# Selected configuration interaction with a rigorous bound on everything left out: 11 electrons in 7 orbitals of F···F···NH₂ with F1 1.18 Å from F2 and 3.46 Å from N

The reacting complex F···F···NH₂, with F1 1.18 Å from F2 and 3.46 Å from N, in a straight line. Its heavy atoms lie in the xy plane. We keep 11 electrons in 7 localized ROHF/6-31G* orbitals of the doublet, and freeze the other 16. Filled in the mean field: 1 = σ(F1–F2), 2 = p(F2), 3 = pz(F2), 4 = pz(F1), 5 = p(F1). Half filled: 6 = p(N). Empty: 7 = σ*(F1–F2). The exchange integrals (pq|pq) listed below are rounded up, to keep the repulsion positive.

H = Σ h_pq E_pq + ½ Σ (pq|rs) (E_pq E_rs − δ_qr E_ps), where E_pq = a†_p↑ a_q↑ + a†_p↓ a_q↓. It is defined by these rounded integrals, in millihartree, with h_pq = h_qp and (pq|rs) = (qp|rs) = (rs|pq). Any others are zero.
h11 = −7836, h22 = −6400, h33 = −6400, h44 = −6436, h55 = −6436, h66 = −1837, h77 = −6516, h15 = 1, h16 = 21, h17 = −14, h25 = −119, h26 = 1, h34 = −119, h56 = −4, h57 = 1, h67 = −33
(11|11) = 946, (11|22) = 697, (11|33) = 697, (11|44) = 695, (11|55) = 695, (11|66) = 133, (11|77) = 853, (22|22) = 941, (22|33) = 846, (22|44) = 403, (22|55) = 408, (22|66) = 114, (22|77) = 686, (33|33) = 941, (33|44) = 408, (33|55) = 403, (33|66) = 114, (33|77) = 686, (44|44) = 941, (44|55) = 847, (44|66) = 154, (44|77) = 688, (55|55) = 941, (55|66) = 154, (55|77) = 688, (66|66) = 672, (66|77) = 137, (77|77) = 835
(12|12) = 40, (13|13) = 40, (14|14) = 40, (15|15) = 40, (16|16) = 1, (17|17) = 258, (23|23) = 48, (25|25) = 4, (27|27) = 35, (34|34) = 4, (37|37) = 35, (45|45) = 48, (47|47) = 35, (56|56) = 1, (57|57) = 35, (67|67) = 1
(11|16) = −3, (11|17) = −1, (11|25) = 9, (11|34) = 9, (11|56) = 1, (11|67) = 4, (22|16) = −3, (22|17) = −209, (22|25) = −5, (22|34) = −4, (22|67) = 4, (33|16) = −3, (33|17) = −209, (33|25) = −4, (33|34) = −5, (33|67) = 4, (44|16) = −1, (44|17) = 209, (44|25) = −4, (44|34) = −5, (44|56) = 1, (44|67) = 2, (55|16) = −1, (55|17) = 209, (55|25) = −5, (55|34) = −4, (55|56) = 1, (55|67) = 2, (66|16) = 1, (66|17) = 15, (66|25) = −1, (66|34) = −1, (66|67) = −8, (77|16) = −3, (77|17) = 1, (77|25) = −2, (77|34) = −2, (77|56) = 1, (77|67) = 4
(12|15) = 15, (12|27) = −34, (12|57) = 6, (13|14) = 15, (13|37) = −34, (13|47) = 6, (14|37) = −6, (14|47) = 34, (15|27) = −6, (15|57) = 34, (16|17) = 1, (17|67) = −1, (23|45) = 3, (25|34) = 2, (27|57) = −2, (37|47) = −2

Proved bounds are rounded outwards, and the gaps between them come from the printed numbers. Means, estimates and other approximate numbers below are rounded one at a time, so a list of them can miss its exact total in the last digit, and one that shows as zero may just be small.

Let E be the lowest energy of 11 electrons with total spin 1/2. Diagonalizing H among a few configurations gives an upper bound, and second-order perturbation theory estimates what the others add. The aim is to turn that estimate into a lower bound, without using any matrix element between two of the others. Write n1 = E_11, T12 = E_12 + E_21 and so on.

## A cheap bound that depends only on the occupations

Let δn = n − (2, 2, 2, 2, 2, 1, 0), and let X_pq be δn_p for p = q and T_pq for p < q. Let W = ½ Σ (pq|rs) X_pq X_rs, summed over p ≤ q and r ≤ s. Then H − W is a one-electron operator, which is h plus the mean field's Hartree potential, less its Hartree energy and the self-interaction ½ Σ (pr|rq) E_pq:
H − W = −39338.5 − 925.5 δn1 − 230 δn2 − 230 δn3 − 228 δn4 − 228.5 δn5 − 164.5 δn6 + 206 δn7 + T15 + 1.5 T16 − T17 − 139.5 T25 + T26 − 139.5 T34 + 1.5 T56 + T57 − 7.5 T67
Completing the square on each T in W leaves a screened repulsion between the δn alone. Rounded, with its diagonal lowered until an exact Cholesky factorization shows that W − W′ is a sum of squares, it is
W′ = 445.5 δn1² + 374 δn2² + 374 δn3² + 375 δn4² + 375 δn5² + 302.5 δn6² + 402.5 δn7² + 690 δn1 δn2 + 690 δn1 δn3 + 692 δn1 δn4 + 692 δn1 δn5 + 171 δn1 δn6 + 833 δn1 δn7 + 655 δn2 δn3 + 553 δn2 δn4 + 557 δn2 δn5 + 152 δn2 δn6 + 664 δn2 δn7 + 557 δn3 δn4 + 553 δn3 δn5 + 152 δn3 δn6 + 664 δn3 δn7 + 659 δn4 δn5 + 165 δn4 δn6 + 666 δn4 δn7 + 165 δn5 δn6 + 666 δn5 δn7 + 171 δn6 δn7
Squaring a_p ± a_q and its adjoint shows that ±T_pq is at most n_p + n_q, at most 4 − n_p − n_q, and so at most 2. Bound each T in H − W by the first of these if the mean field puts fewer than two electrons in p and q, by the second if it puts more, and otherwise by 2. Then H ≥ M, where
M = −39354 − 923 δn1 − 89.5 δn2 − 90.5 δn3 − 88.5 δn4 − 86.5 δn5 − 168 δn6 + 198.5 δn7 + W′

From here on, write the occupations in a row, and measure energies from that of the mean-field determinant 2222210, which is −38939. M is −415 there, so it is a poor bound by itself. But it is positive for most occupations, and only five of the 77 ways to occupy the orbitals with this spin have M ≤ 0:
2222210: −415, 2222111: −18.5, 2221211: −16.5, 2212211: −13.5, 2122211: −14.5

## Completing the square on the coupling

Let P project on some chosen occupations, with all their spin couplings, and Q on the rest. Take an energy L below the M of all the rest, and let D = Q (M − L) Q and C = Q H P. Then
H − L = (D + C)† D⁻¹ (D + C) + Q (H − M) Q + [P (H − L) P − C† D⁻¹ C].
The first two terms are nonnegative, so E ≥ L whenever the small matrix in brackets is. That matrix is second-order perturbation theory, with M in its denominators in place of the true energies. In each round below, the matrix in brackets was checked to be positive in exact arithmetic, and the upper bound, which is the lowest eigenvalue of PHP rounded up, was checked too. We stop if the two bounds differ by less than 1 millihartree plus 12% of the upper bound's size. Start with P as the occupations just listed.

## Round 1

P has nine states. The upper bound is 0.0, and the highest L that works is −42.2. The lowest eigenvector x of the matrix in brackets has its main weights of about 1.00 on 2222210.
For the main occupations outside P, the table shows the length v of the part of Hx that has them, the mean energy H̄ of that part, and how much it lowers the energy of x in perturbation theory and in the bound. The table has up to ten of them, those for which its last column is largest.

| occupations | v | H̄ | M | v²/(H̄ − L) | v²/(M − L) |
| --- | --- | --- | --- | --- | --- |
| 2222120 | 1.0 | 745 | 16 | 0.0 | 0.0 |
| 2222012 | 35.0 | 1398 | 601 | 0.9 | 1.9 |
| 2220212 | 35.0 | 1397 | 605 | 0.9 | 1.9 |
| 2211212 | 2.8 | 874 | 417 | 0.0 | 0.0 |
| 2202212 | 35.0 | 1409 | 613 | 0.8 | 1.9 |
| 2122220 | 1.0 | 786 | 31 | 0.0 | 0.0 |
| 2122112 | 2.8 | 875 | 414 | 0.0 | 0.0 |
| 2022212 | 35.0 | 1409 | 611 | 0.8 | 1.9 |
| 1222220 | 3.0 | 1388 | 917 | 0.0 | 0.0 |
| 0222212 | 258.0 | 2433 | 1888 | 26.9 | 34.5 |

Summed over everything outside P, with unrounded values, the energy of x is lowered by about 30.3 in perturbation theory and by 42.1 in the bound.
In the table, the difference is largest for 0222212, so move that into P.

## Round 2

P has ten states. The upper bound is −27.0, and the highest L that works is −33.2. The lowest eigenvector x of the matrix in brackets has its main weights of about 0.99 on 2222210.

| occupations | v | H̄ | M | v²/(H̄ − L) | v²/(M − L) |
| --- | --- | --- | --- | --- | --- |
| 2222201 | 1.9 | 789 | 485.5 | 0.0 | 0.0 |
| 2222120 | 1.0 | 745 | 16 | 0.0 | 0.0 |
| 2222012 | 30.8 | 1398 | 601 | 0.7 | 1.5 |
| 2220212 | 30.8 | 1397 | 605 | 0.7 | 1.5 |
| 2211212 | 5.0 | 874 | 417 | 0.0 | 0.1 |
| 2202212 | 30.8 | 1409 | 613 | 0.7 | 1.5 |
| 2122220 | 1.0 | 786 | 31 | 0.0 | 0.0 |
| 2122112 | 5.0 | 875 | 414 | 0.0 | 0.1 |
| 2022212 | 30.8 | 1409 | 611 | 0.7 | 1.5 |
| 1222220 | 3.1 | 1388 | 917 | 0.0 | 0.0 |

Summed over everything outside P, with unrounded values, the energy of x is lowered by about 2.7 in perturbation theory and by 6.1 in the bound.
In the table, the difference is largest for 2222012, 2220212, 2202212 and 2022212, so move those into P.

## Round 3

P has 14 states. The upper bound is −29.5, and the highest L that works is −30.6. The lowest eigenvector x of the matrix in brackets has its main weights of about 0.99 on 2222210.

Summed over everything outside P, with unrounded values, the energy of x is lowered by about 0.5 in perturbation theory and by 1.1 in the bound.
The two bounds are now close, so stop here.

## Result

So −38969.6 ≤ E ≤ −38968.5 is proved for this Hamiltonian. The window is 1.1 millihartree wide, against the 29.5 by which the upper bound lies below the mean-field determinant. Diagonalizing in floating point gives E ≈ −38969.0, which isn't part of the proof.

# The same method for 11 electrons in 7 orbitals of F···F···NH₂ with F1 1.24 Å from F2 and 2.48 Å from N

The reacting complex F···F···NH₂, with F1 1.24 Å from F2 and 2.48 Å from N, in a straight line. Its heavy atoms lie in the xy plane. We keep 11 electrons in 7 localized ROHF/6-31G* orbitals of the doublet, and freeze the other 16. Filled in the mean field: 1 = σ(F1–F2), 2 = p(F2), 3 = pz(F2), 4 = pz(F1), 5 = p(F1). Half filled: 6 = p(N). Empty: 7 = σ*(F1–F2). The exchange integrals (pq|pq) listed below are rounded up, to keep the repulsion positive.

H = Σ h_pq E_pq + ½ Σ (pq|rs) (E_pq E_rs − δ_qr E_ps), where E_pq = a†_p↑ a_q↑ + a†_p↓ a_q↓. It is defined by these rounded integrals, in units of 5 millihartree, with h_pq = h_qp and (pq|rs) = (qp|rs) = (rs|pq). Any others are zero.
h11 = −1508, h22 = −1263, h33 = −1263, h44 = −1276, h55 = −1276, h66 = −459, h77 = −1293, h16 = 21, h17 = −7, h25 = −18, h26 = 2, h34 = −18, h56 = −7, h67 = −35
(11|11) = 178, (11|22) = 135, (11|33) = 135, (11|44) = 135, (11|55) = 135, (11|66) = 36, (11|77) = 163, (22|22) = 187, (22|33) = 169, (22|44) = 77, (22|55) = 78, (22|66) = 29, (22|77) = 133, (33|33) = 187, (33|44) = 78, (33|55) = 77, (33|66) = 29, (33|77) = 133, (44|44) = 188, (44|55) = 169, (44|66) = 43, (44|77) = 135, (55|55) = 188, (55|66) = 43, (55|77) = 135, (66|66) = 135, (66|77) = 38, (77|77) = 162
(12|12) = 8, (13|13) = 8, (14|14) = 8, (15|15) = 8, (16|16) = 1, (17|17) = 52, (23|23) = 10, (25|25) = 1, (27|27) = 7, (34|34) = 1, (37|37) = 7, (45|45) = 10, (47|47) = 7, (56|56) = 1, (57|57) = 7, (67|67) = 1
(11|16) = −4, (11|25) = 1, (11|34) = 1, (11|56) = 1, (11|67) = 5, (22|16) = −4, (22|17) = −43, (22|25) = −1, (22|34) = −1, (22|67) = 5, (33|16) = −4, (33|17) = −43, (33|25) = −1, (33|34) = −1, (33|67) = 5, (44|16) = −1, (44|17) = 43, (44|25) = −1, (44|34) = −1, (44|56) = 1, (44|67) = 2, (55|16) = −1, (55|17) = 43, (55|25) = −1, (55|34) = −1, (55|56) = 1, (55|67) = 2, (66|16) = 2, (66|17) = 6, (66|56) = −1, (66|67) = −6, (77|16) = −3, (77|17) = 1, (77|25) = −1, (77|34) = −1, (77|56) = 1, (77|67) = 4
(12|15) = 2, (12|27) = −6, (12|57) = 1, (13|14) = 2, (13|37) = −6, (13|47) = 1, (14|37) = −1, (14|47) = 6, (15|27) = −1, (15|57) = 6, (16|17) = 2, (17|67) = −2

Let E be the lowest energy of 11 electrons with total spin 1/2.

## A cheap bound that depends only on the occupations

Let δn = n − (2, 2, 2, 2, 2, 1, 0), and let X_pq be δn_p for p = q and T_pq for p < q. Let W = ½ Σ (pq|rs) X_pq X_rs, summed over p ≤ q and r ≤ s. Then H − W is a one-electron operator, which is h plus the mean field's Hartree potential, less its Hartree energy and the self-interaction ½ Σ (pr|rq) E_pq:
H − W = −7782.5 − 167.5 δn1 − 48.5 δn2 − 48.5 δn3 − 46 δn4 − 46.5 δn5 − 33 δn6 + 21.5 δn7 − 3 T16 − 1.5 T17 − 24 T25 + 2 T26 − 24 T34 − 2 T56 − 3 T67
Completing the square on each T in W leaves a screened repulsion between the δn alone. Rounded, with its diagonal lowered until an exact Cholesky factorization shows that W − W′ is a sum of squares, it is
W′ = 62.5 δn1² + 64 δn2² + 64 δn3² + 61.5 δn4² + 61.5 δn5² + 45 δn6² + 63.5 δn7² + 106 δn1 δn2 + 106 δn1 δn3 + 102 δn1 δn4 + 102 δn1 δn5 + 79 δn1 δn6 + 126 δn1 δn7 + 112 δn2 δn3 + 89 δn2 δn4 + 90 δn2 δn5 + 61 δn2 δn6 + 108 δn2 δn7 + 90 δn3 δn4 + 89 δn3 δn5 + 61 δn3 δn6 + 108 δn3 δn7 + 106 δn4 δn5 + 69 δn4 δn6 + 104 δn4 δn7 + 69 δn5 δn6 + 104 δn5 δn7 + 72 δn6 δn7
Squaring a_p ± a_q and its adjoint shows that ±T_pq is at most n_p + n_q, at most 4 − n_p − n_q, and so at most 2. Bound each T in H − W by the first of these if the mean field puts fewer than two electrons in p and q, by the second if it puts more, and otherwise by 2. Then H ≥ M, where
M = −7795.5 − 164.5 δn1 − 22.5 δn2 − 24.5 δn3 − 22 δn4 − 20.5 δn5 − 29 δn6 + 18.5 δn7 + W′

From here on, write the occupations in a row, and measure energies from that of the mean-field determinant 2222210, which is −7701. M is −94.5 there, so it is a poor bound by itself. But it is positive for most occupations, and only 14 of the 77 ways to occupy the orbitals with this spin have M ≤ 0:
2222210: −94.5, 2222201: −10.5, 2222120: −65.5, 2222111: −34.5, 2221220: −64, 2221211: −33, 2212220: −51, 2212211: −32, 2212121: −7, 2211221: −4.5, 2122220: −53, 2122211: −34, 2122121: −8, 2121221: −7.5

## Completing the square on the coupling

In each round below, the matrix in brackets was checked to be positive in exact arithmetic, and the upper bound, which is the lowest eigenvalue of PHP rounded up, was checked too. Start with P as the occupations just listed.

## Round 1

P has 22 states. The upper bound is −0.11, and the highest L that works is −12.19. The lowest eigenvector x of the matrix in brackets has its main weights of about 1.00 on 2222210.

| occupations | v | H̄ | M | v²/(H̄ − L) | v²/(M − L) |
| --- | --- | --- | --- | --- | --- |
| 2222012 | 6.99 | 242.0 | 67.5 | 0.19 | 0.61 |
| 2220212 | 6.99 | 241.0 | 70.5 | 0.19 | 0.59 |
| 2202212 | 6.99 | 252.0 | 69.5 | 0.18 | 0.60 |
| 2022212 | 6.99 | 252.0 | 65.5 | 0.18 | 0.63 |
| 1222211 | 1.43 | 249.8 | 88.5 | 0.01 | 0.02 |
| 1222202 | 1.94 | 321.0 | 180.5 | 0.01 | 0.02 |
| 1222121 | 1.53 | 388.3 | 108.5 | 0.01 | 0.02 |
| 1122221 | 1.44 | 405.9 | 121 | 0.00 | 0.02 |
| 0222221 | 2.01 | 460.0 | 244.5 | 0.01 | 0.02 |
| 0222212 | 51.98 | 410.0 | 271.5 | 6.40 | 9.52 |

Summed over everything outside P, with unrounded values, the energy of x is lowered by about 7.21 in perturbation theory and by 12.08 in the bound.
In the table, the difference is largest for 0222212, so move that into P.

## Round 2

P has 23 states. The upper bound is −6.60, and the highest L that works is −8.62. The lowest eigenvector x of the matrix in brackets has its main weights of about 0.98 on 2222210.

| occupations | v | H̄ | M | v²/(H̄ − L) | v²/(M − L) |
| --- | --- | --- | --- | --- | --- |
| 2222012 | 6.00 | 242.0 | 67.5 | 0.14 | 0.47 |
| 2220212 | 6.00 | 241.0 | 70.5 | 0.14 | 0.46 |
| 2202212 | 6.00 | 252.0 | 69.5 | 0.14 | 0.46 |
| 2022212 | 6.00 | 252.0 | 65.5 | 0.14 | 0.49 |
| 1222211 | 1.42 | 249.8 | 88.5 | 0.01 | 0.02 |
| 1222202 | 2.28 | 321.0 | 180.5 | 0.02 | 0.03 |
| 1222121 | 1.63 | 388.3 | 108.5 | 0.01 | 0.02 |
| 1122221 | 1.54 | 405.9 | 121 | 0.01 | 0.02 |
| 0222221 | 3.06 | 460.0 | 244.5 | 0.02 | 0.04 |
| 0222122 | 2.01 | 551.0 | 282.5 | 0.01 | 0.01 |

Summed over everything outside P, with unrounded values, the energy of x is lowered by about 0.64 in perturbation theory and by 2.04 in the bound.
In the table, the difference is largest for 2222012, 2220212, 2202212 and 2022212, so move those into P.

## Round 3

P has 27 states. The upper bound is −7.14, and the highest L that works is −7.56. The lowest eigenvector x of the matrix in brackets has its main weights of about 0.98 on 2222210.

Summed over everything outside P, with unrounded values, the energy of x is lowered by about 0.18 in perturbation theory and by 0.56 in the bound.
The two bounds are now close, so stop here.

## Result

So −7708.56 ≤ E ≤ −7708.14 is proved for this Hamiltonian. The window is 0.42 wide (about 2.1 millihartree), against the 7.14 by which the upper bound lies below the mean-field determinant. Diagonalizing in floating point gives E ≈ −7708.26, which isn't part of the proof.